From D towards DQG, one inequality at a time: HNN, (7e, 5o)

The model geometry is Cs, with these bond lengths in Å: N1–N2 1.17; N2–H 1.06. Angle: H–N2–N1 118°. H is the Coulomb Hamiltonian of 7 electrons in the 5 natural orbitals of a ²A′ CASSCF/STO-3G solution, with 4 inner orbitals (4 a′) kept full. This finite model is defined by its integrals in double precision, and its lower bounds say nothing about the continuum.

Orbitals (Cs labels; main atomic weights):
1 (a′): on N1; N1 2s 63%, N1 2p 31%
2 (a′): in-plane π(N1–N2); N2 2p 59%, N1 2p 24%
3 (a″): π(N1–N2); N2 2p 57%, N1 2p 43%
4 (a′): in-plane π*(N1–N2); N1 2p 72%, N2 2p 16%
5 (a″): π*(N1–N2); N1 2p 57%, N2 2p 43%

The determinant Φ with occupations |22210⟩ and unpaired spins up lies at −107.9799 hartree. E is H's lowest doublet eigenvalue, in millihartree (mEh) from there, and −E will be called the correlation energy. Starting from the D lower bound, how much does each short violated inequality of type Q or G buy?

Energy bounds are rounded outwards (lower ones down, upper ones up). The gaps and percentages that follow come from the printed numbers.

⟨H⟩ is linear in the one- and two-electron density matrices (the moments), so its minimum under conditions that every state obeys is a lower bound, here certified in interval arithmetic. The minimizing moments are called the optimum. With annihilators a, occupations n = a†a and their total N, ⟨B†B⟩ ≥ 0 for any linear combination B of monomials aa (D), a†a† (Q) or a†a (G). With S_z = S = 1/2, the sum rules are ⟨X(N↑ − 4)⟩ = ⟨X(N↓ − 3)⟩ = ⟨XS₊⟩ = 0 for X = 1 or a†a.

Full CI (20 ²A′ functions) gives a state Ψ with the leading weights |22210⟩ 0.938, |22012⟩ 0.034, |21121⟩ 0.020, |02212⟩ 0.0027, |22111⟩ 0.0023, |21022⟩ 0.0014 and occupations 1.994, 1.977, 1.906, 1.022, 0.102. Ψ proves E ≤ −67.137 and is numerically exact, so a lower bound's gap to that is its own slack. D gives E ≥ −3199.0, a gap of 4665% of the correlation energy, and DQG gives E ≥ −68.832 (2.5%, in 0.1 s). Each step below finds a few monomials that expose a violation in the last optimum, imposes the condition on all their combinations (a small block of its matrix), and minimizes again. Progress is given as a share of the way from D to DQG. Moments are uncertified, and those of the D optimum include the occupations 3.483, 2.979, 0.007, 0.524, 0.007.

Step 1. The optimum violates G on orbitals 1 [on N1] and 2 [in-plane π(N1–N2)]. For B = a†₁↑a₂↓, B†B = (1−n₁↑)n₂↓ = n₂↓ − n₁↑n₂↓ has the mean 0.003 in Ψ, but −3.774 in that optimum. Then E ≥ −3024.4, up by 174.6, and 5.6% of the way.

Step 2. The optimum violates G on orbitals 1 [on N1] and 2 [in-plane π(N1–N2)]. For B = a†₂↑a₁↓, B†B = n₁↓(1−n₂↑) = n₁↓ − n₁↓n₂↑ has the mean 0.002 in Ψ, but −3.270 in that optimum. Then E ≥ −2906.9, up by 117.5, and 9.3% of the way.

Step 3. The optimum violates G on orbitals 1 [on N1] and 3 [π(N1–N2)]. For B = a†₁↑a₃↓, B†B = (1−n₁↑)n₃↓ = n₃↓ − n₁↑n₃↓ has the mean 0.003 in Ψ, but −3.065 in that optimum. Then E ≥ −2535.5, up by 371.4, and 21% of the way.

Step 4. The optimum violates G on orbitals 2 [in-plane π(N1–N2)], 3 [π(N1–N2)] and 5 [π*(N1–N2)]. Take B₁ = a†₂↓a₃↑ and B₂ = a†₂↓a₅↑.
rounded mean of | Ψ | after step 3
B₁†B₁ = (1−n₂↓)n₃↑ = n₃↑ − n₂↓n₃↑ | 0.008 | −0.012
B₂†B₂ = (1−n₂↓)n₅↑ = n₅↑ − n₂↓n₅↑ | 0.015 | −0.427
B₁†B₂ = (1 − n₂↓)a†₃↑a₅↑ | 0.004 | 1.383
The last column's −0.427 for B₂ is already impossible, and the cross term makes it worse. For B = B₁ − B₂, ⟨B†B⟩ = −0.012 − 0.427 − 2×1.383 = −3.205, against 0.015 in Ψ. Then E ≥ −2473.4, up by 62.1, and 23% of the way.

Step 5. The optimum violates G on orbitals 1 [on N1] and 3 [π(N1–N2)]. For B = a†₁↓a₃↑, B†B = (1−n₁↓)n₃↑ = n₃↑ − n₁↓n₃↑ has the mean 0.003 in Ψ, but −1.411 in that optimum. Then E ≥ −2375.5, up by 97.9, and 26% of the way.

Step 6. The optimum violates G on orbitals 1 [on N1], 3 [π(N1–N2)] and 5 [π*(N1–N2)]. Take B₁ = a†₁↑a₅↑ and B₂ = a†₁↑a₃↑.
rounded mean of | Ψ | after step 5
B₁†B₁ = (1−n₁↑)n₅↑ = n₅↑ − n₁↑n₅↑ | 0.003 | 0.033
B₂†B₂ = (1−n₁↑)n₃↑ = n₃↑ − n₁↑n₃↑ | 0.003 | −0.371
B₁†B₂ = (1 − n₁↑)a†₅↑a₃↑ | 0.000 | −1.174
The last column's −0.371 for B₂ is already impossible, and the cross term makes it worse. For B = B₁ + B₂, ⟨B†B⟩ = 0.033 − 0.371 − 2×1.174 = −2.686, against 0.006 in Ψ. Then E ≥ −2361.0, up by 14.5, and 27% of the way.

Step 7. The optimum violates G on orbitals 1 [on N1], 3 [π(N1–N2)] and 5 [π*(N1–N2)]. Take B₁ = a†₅↑a₁↓ and B₂ = a†₃↑a₁↓.
rounded mean of | Ψ | after step 6
B₁†B₁ = n₁↓(1−n₅↑) = n₁↓ − n₁↓n₅↑ | 0.944 | −0.152
B₂†B₂ = n₁↓(1−n₃↑) = n₁↓ − n₁↓n₃↑ | 0.049 | −0.248
B₁†B₂ = −n₁↓a†₃↑a₅↑ | 0.023 | −0.940
The last column's −0.248 for B₂ is already impossible, and the cross term makes it worse. For B = B₁ + B₂, ⟨B†B⟩ = −0.152 − 0.248 − 2×0.940 = −2.280, against 1.039 in Ψ. Then E ≥ −2241.0, up by 120.0, and 31% of the way.

Step 8. The optimum violates G on orbitals 1 [on N1], 2 [in-plane π(N1–N2)], 3 [π(N1–N2)] and 5 [π*(N1–N2)]. Take B₁ = a†₁↑a₃↓ and B₂ = a†₂↑a₅↓.
rounded mean of | Ψ | after step 7
B₁†B₁ = (1−n₁↑)n₃↓ = n₃↓ − n₁↑n₃↓ | 0.003 | 0.000
B₂†B₂ = (1−n₂↑)n₅↓ = n₅↓ − n₂↑n₅↓ | 0.001 | −0.402
B₁†B₂ = a†₃↓a₁↑a†₂↑a₅↓ = −a†₂↑a†₃↓a₅↓a₁↑ | 0.000 | 1.437
The last column's −0.402 for B₂ is already impossible, and the cross term makes it worse. For B = B₁ − B₂, ⟨B†B⟩ = 0.000 − 0.402 − 2×1.437 = −3.276, against 0.004 in Ψ. Then E ≥ −2213.4, up by 27.6, and 31% of the way.

Step 9. The optimum violates G on orbitals 1 [on N1] and 2 [in-plane π(N1–N2)]. For B = a†₂↑a₁↑, B†B = n₁↑(1−n₂↑) = n₁↑ − n₁↑n₂↑ has the mean 0.002 in Ψ, but −0.891 in that optimum. Then E ≥ −2164.8, up by 48.6, and 33% of the way.

Step 10. The optimum violates G on orbitals 1 [on N1], 2 [in-plane π(N1–N2)] and 4 [in-plane π*(N1–N2)]. Take B₁ = a†₂↑a₄↑ and B₂ = a†₁↑a₄↑.
rounded mean of | Ψ | after step 9
B₁†B₁ = (1−n₂↑)n₄↑ = n₄↑ − n₂↑n₄↑ | 0.002 | −0.030
B₂†B₂ = (1−n₁↑)n₄↑ = n₄↑ − n₁↑n₄↑ | 0.003 | −0.112
B₁†B₂ = −n₄↑a†₁↑a₂↑ | −0.001 | 1.051
The last column's −0.112 for B₂ is already impossible, and the cross term makes it worse. For B = B₁ − B₂, ⟨B†B⟩ = −0.030 − 0.112 − 2×1.051 = −2.244, against 0.007 in Ψ. Then E ≥ −2147.4, up by 17.4, and 34% of the way.

Some later steps, taken in the same way:
step | type | the block's lowest eigenvalue | E ≥ | of the way | gap over −E
15 | G | −1.0 | −1962.2 | 40% | 2823%
20 | G | −0.90 | −1810.0 | 44% | 2596%
30 | G | −0.57 | −1428.0 | 57% | 2027%
40 | Q | −0.49 | −1262.6 | 62% | 1781%

At step 10, withdrawing the block of step 1, 2, 3, 4, 5, 6, 7, 8, 9 or 10 would cost 71.9, 370.6, under 0.1, 38.5, under 0.1, 41.7, 190.3, 6.7, 58.9 or 17.4 mEh. After step 40, the whole matrices still have an eigenvalue of −0.66 in Q and −2.1 in G.